A strict-correlation bound on the ground state of three electrons hopping on 11 sites of a face-centred cubic lattice

A finite lattice model has three spin-polarized electrons, at most one per site. With coordinates in units of 1/√2, the sites are A (2,0,0), B (1,0,1), C (0,1,1), D (2,1,1), E (2,0,2), F (3,1,2), G (3,0,3), H (2,1,3), J (4,1,3), K (3,2,3), L (4,0,4). The softened Coulomb pair energy 500/√(r² + 9) is rounded to w = 158, 151, 144, 139, 134, 129, 125, 118, 115, 107 at squared distances r² = 1, 2, 3, 4, 5, 6, 7, 9, 10, 13. A neutralizing background, −(3/11)Σ_j w_ij, gives the rounded site energies v = A −379, B −390, C −366, D −405, E −412, F −413, G −404, H −408, J −390, K −392, L −369. With n_i counting the particles on site i, the Hamiltonian is Ĥ = T + Σ v_i n_i + W, where W is the total repulsion and T hops with amplitude −t = −50 along the bonds AB, AD, BC, BD, BE, DE, DF, EF, EG, EH, FG, FH, FJ, FK, GH, GJ, GL, HK, JK, JL. E₀ is its lowest eigenvalue.

Bounds are rounded outwards (lower ones down, upper ones up). Gaps come from the printed numbers.

The pair energies are
    B   C   D   E   F   G   H   J   K   L
A 158 144 158 151 144 134 134 125 125 115
B     158 158 158 144 139 144 125 129 118
C         151 144 134 125 139 115 125 107
D             158 158 144 151 139 144 125
E                 158 158 158 144 144 139
F                     158 158 158 158 144
G                         158 158 151 158
H                             151 158 144
J                                 158 158
K                                     144

Upper bounds. Without hopping, the best configuration (list of occupied sites) is BHJ, with repulsion 144 + 125 + 151 = 420 and site energy −1188, so E₀ ≤ −768. A trial vector from diagonalizing 165 states gives E₀ ≤ −1141.882, with ⟨n⟩ = A 0.22, B 0.38, C 0.09, D 0.27, E 0.25, F 0.27, G 0.24, H 0.33, J 0.38, K 0.14, L 0.43. Gaps are relative to the 373.882 that hopping gains.

Lower bounds. For any potential u, Ĥ = (T + Σ (v_i + u_i) n_i) + (W − Σ u_i n_i). The first part describes free fermions, and is at least the sum of its lowest filled levels, which are rounded down here. The second is classical, and is at least its minimum over the 165 configurations.
1. Take u = 0. The filled levels sum to −617.497 − 513.028 − 438.044 = −1568.569. The classical minimum is 366, at ACL. So E₀ ≥ −1202.569 (gap 16%).
2. Take u = −v, which leaves bare hopping. The filled levels sum to −213.099 − 120.711 − 50.000 = −383.810. The classical minimum is 420 − 1188 = −768, at BHJ. So E₀ ≥ −1151.810 (gap 2.7%).
3. Take the mean field of the trial occupations, Σ_{j≠i} w_ij ⟨n_j⟩, rounded and shifted: u = (30, 14, 35, 49, 63, 62, 63, 46, 26, 63, 0). The filled levels sum to −565.495 − 480.064 − 411.677 = −1457.236. The classical minimum is 401 − 161 = 240, at CGK. So E₀ ≥ −1217.236 (gap 20%).
4. Maximize over u, which is Kohn–Sham theory with the strictly correlated functional, and round: u = (11, 21, 0, 40, 54, 57, 51, 52, 38, 38, 19). The filled levels sum to −569.826 − 483.816 − 404.571 = −1458.213. The classical minimum is 410 − 101 = 309, at AHJ (tied with 10 others). So E₀ ≥ −1149.213 (gap 2.0%).

Before u is rounded, mixtures of the free ground states and of the classical minima share one density, A 0.23, B 0.38, C 0.12, D 0.27, E 0.26, F 0.27, G 0.24, H 0.30, J 0.37, K 0.14, L 0.41 (uncertified; rounding makes them total 2.99). The determinant of the filled levels is itself a trial state, with energy at most −1141.0. The gap of 7.331 has two sources: the trial vector lies 0.538 above step 4's sum of levels and 6.793 above its classical minimum. Eight of the vector's likeliest configurations are
configuration | repulsion W | Σu | W − Σu above its minimum | probability
BFL | 144 + 118 + 144 = 406 | 97 | 0 | 0.045
BHJ | 144 + 125 + 151 = 420 | 111 | 0 | 0.045
BHL | 144 + 118 + 144 = 406 | 92 | 5 | 0.041
BFJ | 144 + 125 + 158 = 427 | 116 | 2 | 0.036
DHJ | 151 + 139 + 151 = 441 | 130 | 2 | 0.032
DHL | 151 + 125 + 144 = 420 | 111 | 0 | 0.031
DFL | 158 + 125 + 144 = 427 | 116 | 2 | 0.028
BEJ | 158 + 125 + 144 = 427 | 113 | 5 | 0.028

Changing the hopping, with u optimized anew and each gap relative to that hopping's gain:
t | E₀ ≥, with u = 0 | E₀ ≥, best u | E₀ ≤ | gap
3 | −873.3 | −789.19 | −784.05 | 32%
10 | −910.6 | −842.70 | −835.99 | 9.9%
30 | −1051.5 | −995.91 | −988.60 | 3.3%
50 | −1202.6 | −1149.213 | −1141.882 | 2.0%
100 | −1584.7 | −1532.78 | −1525.47 | 0.97%
300 | −3118.8 | −3067.84 | −3060.55 | 0.32%